Exactly solvable pieces for the spin-1 Heisenberg model on a bond-depleted simple cubic lattice, J = (2/3, 1, 2/3)

Spins 1 sit on an infinite simple cubic lattice with 1/3 of its bonds removed. Its 3D cell has four sites (A1 to A4), and A3(0,0,1) is A3 shifted by (0,0,1) cells. Each cell's eight bonds form three symmetry classes:
class 1, J₁ = 2/3: A1–A3, A1–A3(0,0,1), A2–A4, A2–A4(0,0,1) (making chains)
class 2, J₂ = 1: A1–A2, A3–A4 (making dimers)
class 3, J₃ = 2/3: A1–A4(−1,−1,0), A2–A3(0,1,1) (making dimers)
H = Σ J Sᵢ·Sⱼ counts each bond once, with ħ = 1. Bound the ground-state energy per site, e.

Decimal bounds are rounded outwards (lower ones down, upper ones up). Gaps and percentages come from the printed numbers.

Let cₖ be the mean of ⟨S·S⟩ over class k. The classes have 1, 1/2 and 1/2 bonds per site, so e = (2/3)c₁ + (1/2)c₂ + (1/3)c₃. An operator inequality on a small piece, averaged over its symmetry copies, constrains c₁, c₂ and c₃ in any state. Minimizing e under such constraints gives a lower bound. A piece's sites are numbered as listed, and a sum of spins shares its letter with its quantum number.

Single bonds allow −2 ≤ c₁, c₂, c₃ ≤ 1, so e ≥ −3, with the optimum c = (−2, −2, −2).

Stars.
(a) On the three-arm star {A1, A2, A3, A3(0,0,1)}, K = S₂+S₃+S₄ and T = S₁+K give S₁·K = (1/2)T(T+1) − (1/2)K(K+1) − 1, with minimum −4 at (K, T) = (3, 2) (next −3 at (2, 1), then −2 at (1, 0)). Its bonds 1–3, 1–4 (class 1) and 1–2 (class 2) give 2c₁ + c₂ ≥ −4, which the last optimum's −6 violates.
(b) The three-arm star {A1, A2, A3, A4(−1,−1,0)} has the levels of (a). Its bonds 1–3 (class 1), 1–2 (class 2) and 1–4 (class 3) give c₁ + c₂ + c₃ ≥ −4, which the last optimum's −6 violates.
By (a) and (b), e = (1/6)(2c₁ + c₂) + (1/3)(c₁ + c₂ + c₃) ≥ −2/3 − 4/3 = −2, now at c = (−1, −2, −1).

Complete multipartite pieces.
(c) On the square {A1, A4, A2, A3} (opposite corners first), K = S₁+S₂, L = S₃+S₄ and T = K+L give K·L = (1/2)T(T+1) − (1/2)L(L+1) − (1/2)K(K+1), with minimum −6 at (K, L, T) = (2, 2, 0) (next −5 at (2, 2, 1)). Its bonds 1–4, 2–3 (class 1) and 1–3, 2–4 (class 2) give 2c₁ + 2c₂ ≥ −6, which the last optimum's −6 just meets.
They gain nothing, as c = (−1, −2, −1) still satisfies the one inequality kept for these pieces.

Trial states give upper bounds.
Put A2 and A3 down and A1 and A4 up, reversing with each step along the second axis. Then 4 of 4, 2 of 2 and 2 of 2 bonds are antiparallel, so c = (−1, −1, −1) and e ≤ −3/2 = −1.5.
On each antiparallel bond, with i up and j down, now apply exp(−2iθ SˣᵢSʸⱼ), and write s = sin θ, u = cos θ. These gates commute, and a partner of spin S shortens a site's mean spin by u^(2S). Summing 2S over a site's partners gives m = 8. With g = uᵐ⁻¹, a gated bond's ⟨S·S⟩ is multiplied by gᵢgⱼ + s(gᵢ + gⱼ):
  c₁ = −u¹⁴ − 2su⁷
  c₂ = −u¹⁴ − 2su⁷
  c₃ = −u¹⁴ − 2su⁷
At s = 0.13, c ≈ (−1.1325, −1.1325, −1.1325) and e ≤ −1.6987.

Each row keeps the pieces above it, except in the last column. Gaps run from the exact fractions above to the −1.6987 of the gated state, relative to its magnitude.
pieces added | inequalities kept for these pieces (the strongest for each left side) | e ≥ | gap | e ≥ from these and single bonds
single bonds | 6 | −3.0000 | 77% | −3.0000
stars | 8 | −2.0000 | 18% | −2.0000
complete multipartite pieces | 1 | −2.0000 | 18% | −2.5000
The last column also rests on:
  for complete multipartite pieces, e = (1/6)c₁ + (1/3)c₃ + (1/4)(2c₁ + 2c₂) ≥ −1/3 − 2/3 − 3/2 = −5/2
Of the inequalities kept in all rows together, six aren't printed above, as no bound in the table needs them.

So −2.0000 ≤ e ≤ −1.6987. The gated state leaves slack 0.6025 in (a) and 0.6025 in (b). Multiplied by 1/6 and 1/3, that is 33% and 67% of the gap of 0.3013. With e ≤ −1.6987, the inequalities above force c₁ ≤ −0.096; c₂ ≤ 0.603; c₃ ≤ −0.096.

Varying J₃ alone also uses:
  2c₁ + c₂ + c₃ ≥ −5, from equal weights on the four-arm star {A1, A2, A3, A3(0,0,1), A4(−1,−1,0)}
The bound is then a broken line:
J₃ | optimal c | e ≥
0 to 1 | (−1, −2, −1) | −5/3 − (1/2)J₃
1 to 2 | (−1, −1, −2) | −7/6 − J₃